Closed-form bounds for an acyclic C₁₂H₁₄ non-Kekulé diradical in the Hubbard model

The molecule is C₁₂H₁₄, with the SMILES [CH2]C(=C)C=CC=CC(=C)C([CH2])=C. Its 12 carbons, numbered in that order, have one π orbital each, and the 11 bonds are 1–2–3, 4–5–6–7–8–9, 10–11, 2–4, 8–10 and 10–12. The Hamiltonian is H = −t Σ hᵢⱼ + U Σ nᵢ↑nᵢ↓, where hᵢⱼ = Σσ (c†ᵢσ cⱼσ + h.c.) hops along a bond. Here t = 1 and U = 12, so energies are in units of t.

We bracket E₀, the lowest energy of this finite lattice model with 12 π electrons, from the bond graph and its spectrum. Working figures are rounded, while bounds come from interval arithmetic.

Bounds are rounded outwards (lower ones down, upper ones up), and working figures to the nearest. Gaps and percentages come from the printed bounds.

The graph is bipartite, with the seven atoms 1, 3, 4, 6, 8, 11 and 12 on one sublattice and five on the other, so by Lieb's theorem the ground state has spin 1. Its adjacency matrix A has two zero eigenvalues, and the others are ±x, where y = x² solves y⁵ − 11y⁴ + 42y³ − 65y² + 36y − 4 = 0. So x = 2.09774, 1.89379, 1.41421, 0.93104 and 0.38235. Dropping the repulsion gives E₀ ≥ −2Σx ≥ −13.439.

Langer and Mattis's bound splits H − 36 by spin, into two copies of Tσ + 3Σsᵢ(nᵢσ − ½), where Tσ is one spin's hopping and sᵢ = 2nᵢ,−σ − 1 = ±1 is conserved. With s the diagonal matrix of those signs, each is at least −½tr√(A² + 9 − 3(As + sA)). Changing sign on one sublattice reverses only the last term, so by concavity it can be dropped:
E₀ ≥ 36 − tr√(A² + 9) ≈ 36 − 2(3.6607 + 3.5477 + 3.3166 + 3.1412 + 3.0243) − 2×3 = −3.3810, and the certified bound is E₀ ≥ −3.381.

Counting closed walks avoids the eigenvalues. From tr A² = 22, Jensen's inequality gives E₀ ≥ 36 − 12√(11/6 + 9) ≥ −3.497. The graph has 11 bonds, 13 two-bond paths, 11 three-bond paths and three three-armed stars, so tr A⁴ = 2×11 + 4×13 = 74 and tr A⁶ = 2×11 + 12×13 + 6×11 + 12×3 = 280. The Gauss rule with these moments of y = x² has nodes at the roots of 101y² − 433y + 171, 0.4401 and 3.8470, with weights 7.0927 and 4.9073. It can only overestimate √(y + 9), whose fourth derivative is negative, so E₀ ≥ −3.382, which recovers 99% of the 0.116 that Jensen lost.

For upper bounds, let the two spins fill the negative levels of −A with opposite staggered potentials ±Δ. At Δ = 5.9, with ω = √(x² + Δ²), each eigenvalue ±x contributes −x²/ω to the hopping energy and Δ/ω to the total staggered moment.

x | eigenvalues | ω | x²/ω | Δ/ω
2.09774 | 2 | 6.26183 | 0.70275 | 0.94222
1.89379 | 2 | 6.19649 | 0.57879 | 0.95215
1.41421 | 2 | 6.06712 | 0.32964 | 0.97245
0.93104 | 2 | 5.97301 | 0.14513 | 0.98778
0.38235 | 2 | 5.91238 | 0.02473 | 0.99791
0.00000 | 2 | 5.90000 | 0.00000 | 1.00000

The hopping energy is −3.56208, and the moment per atom is m = 0.975418. Each atom's double occupancy is (1 − mᵢ²)/4, and uneven moments only lower the total, so this spin-density wave's repulsion is at most 36(1 − m²) ≈ 1.74815, and E₀ ≤ −1.813. A self-consistent unrestricted determinant reaches −1.818, with |n↑ − n↓| = 0.99 (1, 3, 9, 11, 12), 0.97 (4, 5, 6, 7) and 0.96 (2, 8, 10) on the atoms in brackets.

A product of singlets puts the two-electron ground state on 2–3, 4–5, 6–7, 8–9 and 10–12 (6 − √40 = −0.3246 each), and leaves one electron on each of atoms 1 and 11. The other six bonds average to zero, so E₀ ≤ −1.622.

With the unrestricted determinant, −3.381 ≤ E₀ ≤ −1.818, a gap of 86% of that state's binding energy from separate atoms. Redoing the closed-form constructions at other U gives:

U | E₀ ≥ | ≤ spin-density wave | ≤ product of singlets | gap to the best of these
0.5 | −12.272 | −11.991 | −8.827 | 2.3%
1 | −11.260 | −10.580 | −7.807 | 6.4%
2 | −9.603 | −8.104 | −6.180 | 18%
4 | −7.269 | −5.018 | −4.142 | 45%
8 | −4.690 | −2.685 | −2.360 | 75%
16 | −2.621 | −1.366 | −1.231 | 92%